One biased qubit and one mode with transverse coupling

With Pauli matrices X, Y, Z and an untruncated oscillator a, in units of a's quantum,
H = 0.25X + 0.5Z + a†a + 0.5X(a + a†).
Bound the ground energy E from below, by sums of squares and by constraints on the ground state's moments.

Bounds are rounded outwards (lower ones down, upper ones up). Gaps and percentages come from the printed numbers, unless stated otherwise.

H is real. A Ritz state with up to 6 quanta gives E ≤ −0.71556501, which is S ≈ 0.157 below the uncoupled level at −0.559. Dropping the square A†A with A = 0.5X + a leaves −0.25 + 0.25X + 0.5Z, so E ≥ −0.8091, a gap of 0.60 S.

Any other squares A†A may be dropped too, if what remains acts on the qubit alone. Letting A combine a, a† and qubit operators of the same symmetry gives −0.7229, closing 92% of that gap. Further terms in A, the best pair first, with the runners-up in brackets:
Za and Za†: −0.7177, 98% closed (in their place, the pair with Xa would reach about −0.7201 and that with iYa −0.7229).
Xa and Xa†: −0.71585, 99.7% closed (in their place, the pair with iYa would reach about −0.71585).

Pruned and rounded, such a certificate is H = R + Σ Qᵢⱼvᵢ†vⱼ, with Q positive semidefinite and given by its lower triangle:
v = (1, X, iY, a, a†, Za, Za†),
Q = [0.075; 0.125, 0.355; −0.095, −0.259, 0.268; −0.017, 0.212, −0.069, 0.478; 0.017, 0.037, −0.029, 0.007, 0.005; 0.037, −0.03, 0.195, 0.009, 0, 0.497; −0.037, −0.07, 0.056, 0, −0.009, −0.007, 0.02].
Expanding reproduces H's terms with oscillators, here up to adjoints:
Xa: 0.212 + 0.037 + 0.195 + 0.056 = 0.5
a†a: 0.478 + 0.005 + 0.497 + 0.02 = 1
a: −0.017 + 0.017 = 0
iYa: 0.03 − 0.07 + 0.069 − 0.029 = 0
Za: 0.037 − 0.037 = 0
a²: 0.007 − 0.007 = 0
Za†a: 2·0.009 − 2·0.009 = 0
What remains is R = −0.723, so E ≥ −0.723. This short version closes 92% of the first gap.

Allowing every A that is linear in the oscillator is the same as minimizing ⟨H⟩ over moments of degree 2 with all ⟨A†A⟩ ≥ 0, and gives −0.71585. An eigenstate also has ⟨[H, O]⟩ = 0, which that optimum violates. Of the most violated cases, these four gain most, with shares from unrounded bounds:
[H, Za] = −0.5iY − 0.5iYa − Za − i(Ya² + Ya†a) has the mean 0.0030. Imposed alone, it closes 1.6% of what is left.
[H, Xa] = −0.5 − Xa + iYa has the mean 0.0022. Imposed alone, it closes 1.1% of what is left.
[H, iYa] = −0.5Z + Xa − iYa − 0.5Za − Za² − Za†a has the mean 0.0037. Imposed alone, it closes under 1% of what is left.
[H, Xa²] = −a − 2Xa² + iYa² has the mean −0.0041. Imposed alone, it closes under 1% of what is left.
A ground state has ⟨O†[H, O]⟩ ≥ 0 as well, since O cannot lower its energy. One case limits the fourth moment:
O = a²: ⟨Xa†²a + 2a†²a²⟩ ≤ 0.

In the table O runs over the products whose commutator fits the degree, and ⟨Oᵢ†[H, Oⱼ]⟩ is a positive matrix.
constraints | moments | lower bound | gap/S | time
degree 2: squares | 13 | −0.71585 | 0.0018 | 10 ms
and [H, O] | 13 | −0.71576 | 0.0012 | 10 ms
and O†[H, O] | 13 | −0.71576 | 0.0012 | 20 ms
degree 4: squares alone | 32 | −0.71585 | 0.0018 | 30 ms
and O†[H, O] for O = a² | 32 | −0.7155670 | 1.3e-5 | 20 ms
and [H, O] | 32 | −0.7155666 | 1.0e-5 | 20 ms
and O†[H, O] | 32 | −0.71556505 | 2.5e-7 | 30 ms
Squares of degree 4 alone gain nothing, as their quartic terms cannot cancel. The solver's residuals are bounded with the ground state's ‖aᵏψ‖ ≤ 0.5ᵏ, which follows from taking those powers for O. Maximizing ⟨H⟩ under the last row's constraints gives E ≤ −0.7155650 with no trial state.

With ⟨H⟩ held below the Ritz bound, the sixth row encloses these moments of the equal mixture of ground states:
moment | first row's optimum (uncertified) | proved
⟨X⟩ | −0.588 | [−0.5890, −0.5889]
⟨Z⟩ | −0.721 | [−0.7211, −0.7210]
⟨Xa⟩ | −0.340 | [−0.3384, −0.3383]
⟨a²⟩ | 0.170 | [0.1691, 0.1692]
⟨a†a⟩ | 0.131 | [0.1305, 0.1306]